¹⁰Be in the p3/2–p1/2 shell model with a surface delta force, spin 2

¹⁰Be is modelled as two protons and four neutrons outside an inert ⁴He core, in the finite basis of the orbits 0p3/2 and 0p1/2 at ε = 0 and 3 MeV. They interact only through the surface delta force −4πA δ(Ω₁₂), with all radial integrals set to 1 and A = 2 MeV. Bound E, the lowest of the 17 levels with spin I = 2.

After allowing for any numerical error, bounds are rounded outwards (lower ones down, upper ones up). Gaps come from the printed numbers, and each set of other percentages is rounded to sum to 100%, counting any unlisted rest.

Diagonal elements of the interaction V, in MeV:
p3/2–p3/2, J = 0…3: −4.00, −2.40, −0.80, −2.40
p3/2–p1/2, J = 1, 2: −4.00, −2.40 (T = 0) and 0, −1.60 (T = 1)
p1/2–p1/2, J = 0, 1: −2.00, −2.00
Between J = 0 pairs in p3/2, p1/2, V ≈ [−4.00, −2.83; −2.83, −2.00].

Average over all determinants of protons (p3/2)², neutrons (p3/2)⁴. Pair counts times means of the unrounded V, isospin 0 then 1, are 5·(−2.400) + 10·(−1.333) for p3/2–p3/2. With Σε = 0, this centroid, taken without regard to spin, is −25.33.

H is the sum over 15 pairs of V + (ε₁ + ε₂)/5, whose lowest eigenvalues, with their (J, T), are at least −5.650 (0, 1), −5.618 (1, 0), −2.401 (3, 0) and −2.036 (2, 1). So E ≥ 15·(−5.650) ≥ −84.75. By Yang's bound one pair state holds at most 6·8/(2·12) = 2 pairs, so filling the multiplets gives E ≥ 6·(−5.650) + 6·(−5.618) + 3·(−2.401) ≥ −74.82.

Minimizing ⟨H⟩ over two-body density matrices that obey necessary conditions gives a lower bound. Coupled to good angular momentum, the matrix has 15 entries, with ⟨I²⟩ = 6 (which fixes the spin only on average) and ⟨T²⟩ ≥ 2. D, Q and G require ⟨O†O⟩ ≥ 0 for O = aa, a†a† and a†a, and T1 and T2 require ⟨O†O + OO†⟩ ≥ 0 for a†a†a† and a†a†a, in blocks labelled by the rank and isospin of O. Where a row's optimum clearly violates a block not yet imposed, one is named. The last row gives up isospin averaging, to fix exactly Z = 2 valence protons.
conditions | blocks, largest size | E ≥ | gap | violated eigenvalue | time
D | 6, 3 | −57.00 | 686% | G(1, 0): −1.4 | 10 ms
DQ | 12, 3 | −56.90 | 683% | G(1, 0): −1.6 | 10 ms
DG | 14, 4 | −33.70 | 108% | Q(1, 0): −0.082 | 20 ms
DQG | 20, 4 | −33.53 | 103% | T1(1/2, 1/2): −0.22 | 20 ms
+T1 | 27, 5 | −30.61 | 31% | T2(1/2, 1/2): −0.085 | 40 ms
+T2 | 36, 17 | −30.42 | 26% | – | 70 ms
+sharp Z | 40, 33 | −29.82 | 11% | – | 0.2 s
From above, diagonalization (29 states, 20 ms) gives −29.36. So −29.82 ≤ E ≤ −29.36 MeV, with the lower bound from the +sharp Z row, whose own certificate isn't printed. Gaps to that upper bound are shares of 4.03 MeV, the trial state's gain below the centroid.

In the trial state, the DQG certificate's squares make up its gap of 4.17 MeV (G 87%, Q 10%, D 3%). Of its 8 G blocks, these matter most. Listed, from unrounded values, are the lowest eigenvalue at the DQ optimum, the MeV lost if the block is dropped, its squares' value in the trial state, and the main transitions in its leading square.
block | eigenvalue | loss | value | transitions
(1, 0) | −1.60 | 8.0 | 0.76 | 59% p1/2→p3/2, 20% p1/2→p1/2, 20% p3/2→p1/2
(1, 1) | −0.59 | 0.46 | 2.68 | 44% p1/2→p3/2, 34% p3/2→p3/2, 17% p3/2→p1/2
(2, 0) | −0.95 | 0.26 | 0.17 | 68% p1/2→p3/2, 30% p3/2→p1/2

The orbits' occupations (uncertified), and the number of pairs in the fullest J = 0 isotriplet:
optimum | p3/2 | p1/2 | pairs
DQ | 4.00 | 2.00 | 8.00
DQG | 4.69 | 1.31 | 1.84
+T1 | 5.03 | 0.97 | 2.28
+T2 | 5.12 | 0.88 | 1.96
diagonalization | 5.03 | 0.97 | 1.66

The lowest level of each of these spins, with the same H, has these two lower bounds and upper bound:
I | DQG | +T2, proton number fixed exactly | E ≤
0 | −36.05 | −33.06 | −33.03
2 | −33.53 | −29.82 | −29.36
4 | −26.97 | −21.79 | −21.78
Above the I = 0 level, I = 2 lies at 3.21 to 3.70 and I = 4 lies at 11.24 to 11.28 MeV. A mixture of the I = 0 and 4 trial states has the same ⟨I²⟩ as I = 2 and an energy of at most −29.65, so no further positivity condition could lift that spin's bound above that energy.